Which solvable potential comes closest to a Coulomb, logarithmic and linear potential for charmonium?

In the continuum in three dimensions, H = −0.625∇² + V(r), in GeV and GeV⁻¹, for two quarks of mass 1.6, with V(r) = −0.25/r + 0.4 ln r + 0.1r. With n radial nodes, bound the levels (n = 0, ℓ = 3), (n = 1, ℓ = 2), (n = 0, ℓ = 4) and (n = 0, ℓ = 6) by pointwise comparison with solvable potentials. Errors, in brackets, are relative to the kinetic energy.

Bounds are rounded outwards (lower ones down, upper ones up). Errors and the gap come from the printed numbers.

Let U be V plus the centrifugal term. If U − W ≥ c everywhere, min–max puts each level above c plus W's level, and U − W ≤ c puts it below. Each c is proved in interval arithmetic, for rounded parameters. Only some of the forms tried are listed. On each side the last is the best, leaving aside any that barely improves on a simpler one. Errors are measured from the middle of the node count's interval.

For n = 0, ℓ = 3, U = −0.25/r + 0.4 ln r + 0.1r + 7.5/r², and a validated node count gives 1.55303 < E < 1.55304, with a kinetic energy near 0.477.
- The Coulomb form, W = 0.625[s(s − 1)/r² − b/r], has the level 0.625[−b²/(2n + 2s)²]. With s = 4 and b = 6.87: W = 7.5/r² − 4.29375/r and U − W ≥ 1.9493, tightest at r ≈ 4.7. Adding 0.625[−(6.87/8)²] ≈ −0.4609 gives E ≥ 1.488 (14%).
- The Pöschl–Teller form, W = 0.625[α²s(s − 1)/sinh²(αr) − α²b(b + 1) sech²(αr)], has the level 0.625[−α²(b − s − 2n)²] if b > s + 2n. With α = 0.13, s = 3.53 and b = 11.8: W = 0.09433263125/sinh²(0.13r) − 1.59536 sech²(0.13r) and U − W ≥ 2.27193, tightest at r ≈ 3.5 and 6.1. Adding 0.625[−(0.13·8.27)²] ≈ −0.72240 gives E ≥ 1.5495 (0.74%).
- From below, the search found no gain from moving s away from 4 in the Coulomb form.
- The oscillator form, W = 0.625[s(s − 1)/r² + b²r²], has the level 0.625[b(4n + 2s + 1)]. With s = 4 and b = 0.171: W = 7.5/r² + 0.018275625r² and U − W ≤ 0.6374, tightest at r ≈ 5.1. Adding 0.625[0.171·9] ≈ 0.9619 gives E ≤ 1.600 (9.8%).
- The trigonometric Rosen–Morse form, W = 0.625[s(s − 1)α²/sin²(αr) − bα cot(αr)], has the level 0.625[−b²/(2n + 2s)² + α²(n + s)²] inside a wall at π/α. With α = 0.19, s = 4.83 and b = 7.04: W = 0.41738143125/sin²(0.19r) − 0.836 cot(0.19r) and U − W ≤ 1.36205, tightest at r ≈ 3.4 and 6.0. Adding 0.625[0.9177² − (7.04/9.66)²] ≈ 0.19441 gives E ≤ 1.5565 (0.73%).
- From above, the search found no gain from moving s away from 4 in the oscillator form.
The gap is 1.5%. This is how far the two best curves lie from U:
r | 2.6 | 3.6 | 4.9 | 6.4 | 8
probability inside r | 2% | 14% | 50% | 85% | 98%
Pöschl–Teller, below | 0.01475 | 0.00040 | 0.00163 | 0.00019 | 0.01422
trigonometric Rosen–Morse, above | 0.01070 | 0.00032 | 0.00139 | 0.00044 | 0.02029

For n = 1, ℓ = 2, U = −0.25/r + 0.4 ln r + 0.1r + 3.75/r², and a validated node count gives 1.6816 < E < 1.6817, with a kinetic energy near 0.512.
- Coulomb, with s = 3 and b = 6.86: W = 3.75/r² − 4.2875/r and U − W ≥ 1.948, tightest at r ≈ 4.7. Adding 0.625[−(6.86/8)²] ≈ −0.4596 gives E ≥ 1.488 (38%).
- Pöschl–Teller, with α = 0.13, s = 2.53 and b = 12.4: W = 0.04088638125/sinh²(0.13r) − 1.755065 sech²(0.13r) and U − W ≥ 2.323, tightest at r ≈ 7.4. Adding 0.625[−(0.13·7.87)²] ≈ −0.6542 gives E ≥ 1.668 (2.7%).
- Oscillator, with s = 3 and b = 0.152: W = 3.75/r² + 0.01444r² and U − W ≤ 0.7552, tightest at r ≈ 6.0. Adding 0.625[0.152·11] ≈ 1.0450 gives E ≤ 1.801 (23%).
- Trigonometric Rosen–Morse, with α = 0.2, s = 3.79 and b = 6.17: W = 0.2643525/sin²(0.2r) − 0.77125 cot(0.2r) and U − W ≤ 1.38, tightest at r ≈ 2.4 and 7.0. Adding 0.625[0.958² − (6.17/9.58)²] ≈ 0.3144 gives E ≤ 1.695 (2.6%).

For n = 0, ℓ = 4, U = −0.25/r + 0.4 ln r + 0.1r + 12.5/r², and a validated node count gives 1.76110 < E < 1.76111, with a kinetic energy near 0.518.
- Coulomb, with s = 5 and b = 8.93: W = 12.5/r² − 5.58125/r and U − W ≥ 2.201, tightest at r ≈ 5.6. Adding 0.625[−(8.93/10)²] ≈ −0.4984 gives E ≥ 1.702 (11%).
- Pöschl–Teller, with α = 0.1, s = 4.38 and b = 16.8: W = 0.0925275/sinh²(0.1r) − 1.869 sech²(0.1r) and U − W ≥ 2.72238, tightest at r ≈ 4.5. Adding 0.625[−(0.1·12.42)²] ≈ −0.96410 gives E ≥ 1.7582 (0.56%).
- Oscillator, with s = 5 and b = 0.151: W = 12.5/r² + 0.014250625r² and U − W ≤ 0.7621, tightest at r ≈ 6.0. Adding 0.625[0.151·11] ≈ 1.0381 gives E ≤ 1.801 (7.7%).
- Trigonometric Rosen–Morse, with α = 0.16, s = 6.07 and b = 9.28: W = 0.4923984/sin²(0.16r) − 0.928 cot(0.16r) and U − W ≤ 1.5392, tightest at r ≈ 4.2 and 7.1. Adding 0.625[0.9712² − (9.28/12.14)²] ≈ 0.22431 gives E ≤ 1.7636 (0.48%).

For n = 0, ℓ = 6, U = −0.25/r + 0.4 ln r + 0.1r + 26.25/r², and a validated node count gives 2.11607 < E < 2.11608, with a kinetic energy near 0.595.
- Coulomb, with s = 7 and b = 13.6: W = 26.25/r² − 8.5/r and U − W ≥ 2.6552, tightest at r ≈ 7.3. Adding 0.625[−(13.6/14)²] ≈ −0.5898 gives E ≥ 2.065 (8.6%).
- Pöschl–Teller, with α = 0.081, s = 6.34 and b = 22.4: W = 0.13882911975/sinh²(0.081r) − 2.1493836 sech²(0.081r) and U − W ≥ 3.1723, tightest at r ≈ 9.1. Adding 0.625[−(0.081·16.06)²] ≈ −1.05765 gives E ≥ 2.1146 (0.25%).
- Oscillator, with s = 7 and b = 0.129: W = 26.25/r² + 0.010400625r² and U − W ≤ 0.9377, tightest at r ≈ 7.6. Adding 0.625[0.129·15] ≈ 1.2094 gives E ≤ 2.148 (5.4%).
- Trigonometric Rosen–Morse, with α = 0.12, s = 8.75 and b = 15.2: W = 0.6103125/sin²(0.12r) − 1.14 cot(0.12r) and U − W ≤ 1.90029, tightest at r ≈ 6.0. Adding 0.625[1.05² − (15.2/17.5)²] ≈ 0.21755 gives E ≤ 2.1179 (0.31%).

By these comparisons, the step from (n = 0, ℓ = 3) up to (n = 1, ℓ = 2) is between 0.111 and 0.146, which proves their order.